Testing the pair occupations of four fermion modes

Let pᵢ = ⟨nᵢ⟩ and pᵢⱼ = ⟨nᵢnⱼ⟩, in percent. Does any state, with any mixture of particle numbers, have these values?
  (a) p₁ = 80, p₂ = 75, p₃ = 70, p₄ = 70, p₁₂ = 70, p₁₃ = 50, p₁₄ = 55, p₂₃ = 55, p₂₄ = 45, p₃₄ = 40
  (b) p₁ = 66, p₂ = 64, p₃ = 58, p₄ = 60, p₁₂ = 36, p₁₃ = 32, p₁₄ = 36, p₂₃ = 30, p₂₄ = 34, p₃₄ = 24
  (c) p₁ = 65, p₂ = 65, p₃ = 45, p₄ = 90, p₁₂ = 50, p₁₃ = 30, p₁₄ = 55, p₂₃ = 45, p₂₄ = 55, p₃₄ = 35
  (d) p₁ = 44, p₂ = 36, p₃ = 54, p₄ = 36, p₁₂ = 4, p₁₃ = 26, p₁₄ = 12, p₂₃ = 24, p₂₄ = 6, p₃₄ = 28

(a) A two-body density matrix must obey the N-representability conditions D, G and Q. Their diagonal parts say that a pair's four outcomes have nonnegative probabilities, pᵢⱼ, pᵢ − pᵢⱼ, pⱼ − pᵢⱼ and 100 − pᵢ − pⱼ + pᵢⱼ:
modes | both | first only | second only | neither
1 2 | 70 | 10 | 5 | 15
1 3 | 50 | 30 | 20 | 0
1 4 | 55 | 25 | 15 | 5
2 3 | 55 | 20 | 15 | 10
2 4 | 45 | 30 | 25 | 0
3 4 | 40 | 30 | 30 | 0
For three modes, the unknown ⟨nᵢnⱼnₖ⟩ cancels between opposite outcomes. All three agree with probability 100 − pᵢ − pⱼ − pₖ + pᵢⱼ + pᵢₖ + pⱼₖ (the T1 condition), and i alone differs with pᵢ − pᵢⱼ − pᵢₖ + pⱼₖ (T2):
modes | agree | each alone differs
1 2 3 | 50 | 15, 0, 35
1 2 4 | 45 | 0, 15, 40
1 3 4 | 25 | 15, 35, 25
2 3 4 | 25 | 15, 20, 40

All pass, and a mixture of occupations has these values: 15% 0011, 5% 0110, 10% 1001, 20% 1101, 25% 1110, 25% 1111.

(b) For pairs:
modes | both | first only | second only | neither
1 2 | 36 | 30 | 28 | 6
1 3 | 32 | 34 | 26 | 8
1 4 | 36 | 30 | 24 | 10
2 3 | 30 | 34 | 28 | 8
2 4 | 34 | 30 | 26 | 10
3 4 | 24 | 34 | 36 | 6
For triples:
modes | agree | each alone differs
1 2 3 | 10 | 28, 30, 32
1 2 4 | 16 | 28, 30, 26
1 3 4 | 8 | 22, 38, 32
2 3 4 | 6 | 24, 38, 32

All pass. But X = n₁ + n₂ + n₃ + n₄ − 2 is a whole number, so X(X − 1)/2 ≥ 0. As n² = n, its mean in percent would be
  300 − 2p₁ − 2p₂ − 2p₃ − 2p₄ + p₁₂ + p₁₃ + p₁₄ + p₂₃ + p₂₄ + p₃₄ = 300 − 132 − 128 − 116 − 120 + 36 + 32 + 36 + 30 + 34 + 24 = −4,
so no state has these values.

(c) For pairs:
modes | both | first only | second only | neither
1 2 | 50 | 15 | 15 | 20
1 3 | 30 | 35 | 15 | 20
1 4 | 55 | 10 | 35 | 0
2 3 | 45 | 20 | 0 | 35
2 4 | 55 | 10 | 35 | 0
3 4 | 35 | 10 | 55 | 0
For triples:
modes | agree | each alone differs
1 2 3 | 50 | 30, 0, 20
1 2 4 | 40 | 15, 15, 30
1 3 4 | 20 | 15, 35, 30
2 3 4 | 35 | 0, 20, 45

All pass, and a mixture of occupations has these values: 20% 0001, 15% 0111, 15% 1001, 20% 1101, 10% 1110, 20% 1111.

(d) For pairs:
modes | both | first only | second only | neither
1 2 | 4 | 40 | 32 | 24
1 3 | 26 | 18 | 28 | 28
1 4 | 12 | 32 | 24 | 32
2 3 | 24 | 12 | 30 | 34
2 4 | 6 | 30 | 30 | 34
3 4 | 28 | 26 | 8 | 38
For triples:
modes | agree | each alone differs
1 2 3 | 20 | 38, 34, 8
1 2 4 | 6 | 34, 38, 22
1 3 4 | 32 | 34, 12, 22
2 3 4 | 32 | 34, 8, 26

All pass. But X = n₁ + n₂ − n₃ + n₄ is a whole number, so X(X − 1)/2 ≥ 0. Its mean in percent would be
  p₃ + p₁₂ − p₁₃ + p₁₄ − p₂₃ + p₂₄ − p₃₄ = 54 + 4 − 26 + 12 − 24 + 6 − 28 = −2,
so no state has these values.